Completing the square for H₅⁴⁺ as a piece of the body-centred cubic lattice

Nuclei 1–5, each of charge 1, are fixed at (0,0,0), (1,1,1), (2,0,2), (3,1,1) and (4,2,2), in units of 1.2/√3. An electron in ℝ³, at distances r₁, …, r₅ from them, has H = −½Δ − 1/r₁ − … − 1/r₅ in atomic units. We bound its ground energy E from below by an inequality that holds point by point.

Bounds are rounded outwards (lower ones down, upper ones up). Gaps, and the percentages of them closed, come from the printed numbers.

For any real vector field F, ‖∇ψ + Fψ‖² ≥ 0 shows that E is at least the infimum of W = V + ½div F − ½|F|², V being H's potential. With unit vectors uᵢ pointing away from the nuclei, div uᵢ = 2/rᵢ. So F = u₁ + u₂ + u₃ + u₄ + u₅ cancels V exactly, but reaches |F| = 5 far away and proves only E ≥ −12.5.

The point group C₂ makes the sites within {1,5} and {2,4} equivalent. The distances are
site | to 1 | to 2 | to 3 | to 4 | to 5
1 | 0 | 1.2 | 1.96 | 2.30 | 3.39
2 | 1.2 | 0 | 1.2 | 1.39 | 2.30
3 | 1.96 | 1.2 | 0 | 1.2 | 1.96

Keep those cusps but let F = Σ fᵢuᵢ weaken with tᵢ = rᵢ/(rᵢ + 1.5). Then V + ½div F = Σ [(fᵢ − Zᵢ)/rᵢ + ½uᵢ·∇fᵢ], Zᵢ being the charges. Tuning the coefficients, and then searching among round ones nearby, gives
f₁ = 1 − 1.1t₁ − 2.9t₁² + 0.3t₁t₂ − 0.2t₁t₃ − 1.3t₁t₄ + 1.1t₁t₅,
f₂ = 1 − 2.1t₂ − 1.1t₂² + 1.6t₂t₁ + 1.6t₂t₃ + 2.5t₂t₄,
f₃ = 1 − 2.5t₃ − 2.3t₃² + t₃(t₁+t₅) + 1.8t₃(t₂+t₄),
and the others by symmetry. Far away every t is 1, so Σ fᵢ = 2×(−3.1) + 2×3.5 + 1.8 = 2.6 and W = −3.38. At some nearer points, in floating point, with W from the two rounded columns before it:
point | all tᵢ | all fᵢ | V + ½div F | ½F² | W
centroid | 0.53 0.32 0.34 0.32 0.53 | −0.31 0.92 0.64 0.92 −0.31 | −3.371 | 0.021 | −3.392
midway 1–2 | 0.29 0.29 0.50 0.55 0.65 | 0.45 1.06 0.39 0.93 −0.96 | −2.768 | 0.346 | −3.114
midway 2–3 | 0.50 0.29 0.29 0.43 0.58 | −0.23 0.98 0.78 0.79 −0.46 | −3.191 | 0.123 | −3.314
midway 2–4 | 0.53 0.32 0.40 0.32 0.53 | −0.30 0.94 0.52 0.94 −0.30 | −3.244 | 0.136 | −3.380
midway 1–3 | 0.40 0.32 0.40 0.51 0.63 | 0.13 1.03 0.65 0.89 −0.80 | −2.807 | 0.641 | −3.448
At a nucleus W stays finite, but can depend on the direction of approach: −3.08 ± 0.20 at 1, −3.44 ± 0.12 at 2 and −3.07 ± 0.42 at 3. The lowest value that a search finds is −3.588, at the distances 1.7, 1.3, 0.76, 1.1, 2.2 from the nuclei. Points prove nothing between them, so interval arithmetic covers space, up to symmetry, with about 200000 boxes, and proves W ≥ −3.59 in all of them and beyond. Hence E ≥ −3.59.

W is concave in the coefficients, so tuning them is a convex problem. The proved floors below come from unrounded coefficients, tuned with a penalty on their size and a margin far away to spare boxes; the last column is the optimum without those, on sample points and uncertified. If ten million boxes give no proof, the penalty is raised, and the table counts only the last try. Gaps are measured from the top of −3.4373 ≤ E ≤ −3.4327, which 11 Sturmian shells give in 1.5 s.
terms in fᵢ | coefficients | E ≥ | gap/(−E) | boxes | time | optimum
tᵢ | 3 | −5.09 | 48% | 3000 | 0.2 s | −5.07
up to tᵢ² | 6 | −4.52 | 32% | 30000 | 0.3 s | −4.49
up to tᵢ⁴ | 12 | −3.98 | 16% | 200000 | 0.7 s | −3.92
up to tᵢ², tᵢtⱼ | 16 | −3.55 | 3.4% | 800000 | 3.4 s | −3.54
up to tᵢ³, tᵢtⱼ | 19 | −3.534 | 3.0% | 2000000 | 6.0 s | −3.531
up to tᵢ⁴, tᵢtⱼ, tᵢ²tⱼ, tᵢtⱼ² | 42 | −3.479 | 1.3% | 4000000 | 15 s | −3.470

From the optimum −4.49, two more powers of tᵢ close 54% of the gap, and the products tᵢtⱼ instead close 90%. Leaving out one product and its symmetric partners lowers the optimum −3.54 to −3.61 for t₂t₃ (1.2 apart), but widens the fourth row's optimal gap by under a fifth for t₁t₂ (1.2 apart), t₁t₃ (1.96 apart), t₁t₄ (2.30 apart), t₁t₅ (3.39 apart) or t₂t₄ (1.39 apart).